Bending LiHe₂⁶⁺

In shape I: Nuclei 1–3, of charges 2, 3, 2, are fixed in the xy plane with R₁₂ = 2.8, R₂₃ = 2.8 and an angle of 60° at 2, which the x axis bisects. The angle opens to 90° in II, 120° in III, 150° in IV and 170° in V. An electron in ℝ³ has H = −½Δ − Σ Zᵢ/rᵢ in atomic units, Zᵢ being the 3 charges and rᵢ its distances to them. How do I, II, III, IV and V rank by the ground energy E, and by E + U with the nuclear repulsion U?

Bounds are rounded outwards (lower ones down, upper ones up). Differences come from the printed bounds.

First, each one's point group, its repulsion, and the upper bound from an atomic orbital exp(−Zᵢrᵢ) on the best site:
I (C₂v): U = 16/2.8 is in [5.71428, 5.71429]. Site 2 feels the potential 4/2.8 ≈ 1.43, and gives E ≤ −5.92.
II (C₂v): U = 12/2.8 + 4/√15.68 is in [5.29586, 5.29587]. Site 2 is as in I.
III (C₂v): U = 12/2.8 + 4/√23.52 is in [5.11050, 5.11051]. Site 2 is as in I.
IV (C₂v): U = 12/2.8 + 4/5.409185 is in [5.02519, 5.02520]. Site 2 is as in I.
V (C₂v): U = 12/2.8 + 4/5.578690 is in [5.00272, 5.00273]. Site 2 is as in I.

By Lieb's monotonicity theorem, E can't fall if none of the 3 distances shrinks.
E(I) ≤ E(II): going from one to the other stretches R₁₃ from 2.8 to 3.96.
E(II) ≤ E(III): going from one to the other stretches R₁₃ from 3.96 to 4.85.
E(III) ≤ E(IV): going from one to the other stretches R₁₃ from 4.85 to 5.41.
E(IV) ≤ E(V): going from one to the other stretches R₁₃ from 5.41 to 5.58.

Write E = −k²/2. Relative to −½Δ + k²/2, each k/rᵢ has the eigenvalue 1/n on the nth shell of Sturmians (hydrogen orbitals with exponent k) about its site. Raising these to 1/(N+1) past shell N can only strengthen the attraction, and dropping them only weaken it, so finite matrices enclose E (Birman–Schwinger). The table has these enclosures, and how many of the 10 pairs they order.
N | I | II | III | IV | V | by E | by E+U | time
2 | [−9.39, −4.50] | [−9.39, −4.50] | [−9.39, −4.50] | [−9.39, −4.50] | [−9.39, −4.50] | 0 | 0 | 80 ms
4 | [−7.23, −4.67] | [−7.23, −4.65] | [−7.23, −4.65] | [−7.23, −4.64] | [−7.23, −4.64] | 0 | 0 | 80 ms
6 | [−6.47, −5.27] | [−6.47, −5.25] | [−6.47, −5.24] | [−6.46, −5.23] | [−6.46, −5.23] | 0 | 0 | 0.1 s
8 | [−6.20, −5.58] | [−6.20, −5.57] | [−6.20, −5.57] | [−6.20, −5.57] | [−6.20, −5.57] | 0 | 2 | 0.3 s
12 | [−6.04, −5.79] | [−6.03, −5.79] | [−6.03, −5.79] | [−6.03, −5.79] | [−6.03, −5.79] | 0 | 6 | 1.1 s

N = 12 leaves open II/III, III/IV, III/V, IV/V in E + U. The ground state is invariant under its point group, and the same shells give a floor ρ under the second invariant level. So an invariant Gaussian trial function with variance σ² has Temple's E ≥ ⟨H⟩ − σ²/(ρ − ⟨H⟩).
II: 142 functions (2.1 s) give E ≤ ⟨H⟩ ≤ −5.932399 and σ² ≤ 0.000489; with ρ = −3.68, E(II) ≥ −5.932399 − 0.000489/2.252399 ≥ −5.93262.
III: 142 functions (2.1 s) give E ≤ ⟨H⟩ ≤ −5.930589 and σ² ≤ 0.000471; with ρ = −3.58, E(III) ≥ −5.930589 − 0.000471/2.350589 ≥ −5.93079.
IV: 142 functions (2.1 s) give E ≤ ⟨H⟩ ≤ −5.929371 and σ² ≤ 0.000464; with ρ = −3.54, E(IV) ≥ −5.929371 − 0.000464/2.389371 ≥ −5.92957.
V: 142 functions (2.1 s) give E ≤ ⟨H⟩ ≤ −5.928992 and σ² ≤ 0.000465; with ρ = −3.53, E(V) ≥ −5.928992 − 0.000465/2.398992 ≥ −5.92919.

With the best bounds above, the differences in E are II − I in [0.00, 0.11] (0 by Lieb), III − II in [0.00160, 0.00204], IV − III in [0.00101, 0.00142] and V − IV in [0.00018, 0.00058]. So I ≤ II < III < IV < V. The differences in E + U are IV − V in [0.02188, 0.02230], III − IV in [0.08388, 0.08431], II − III in [0.18331, 0.18377] and I − II in [0.31, 0.42]. So V < IV < III < II < I.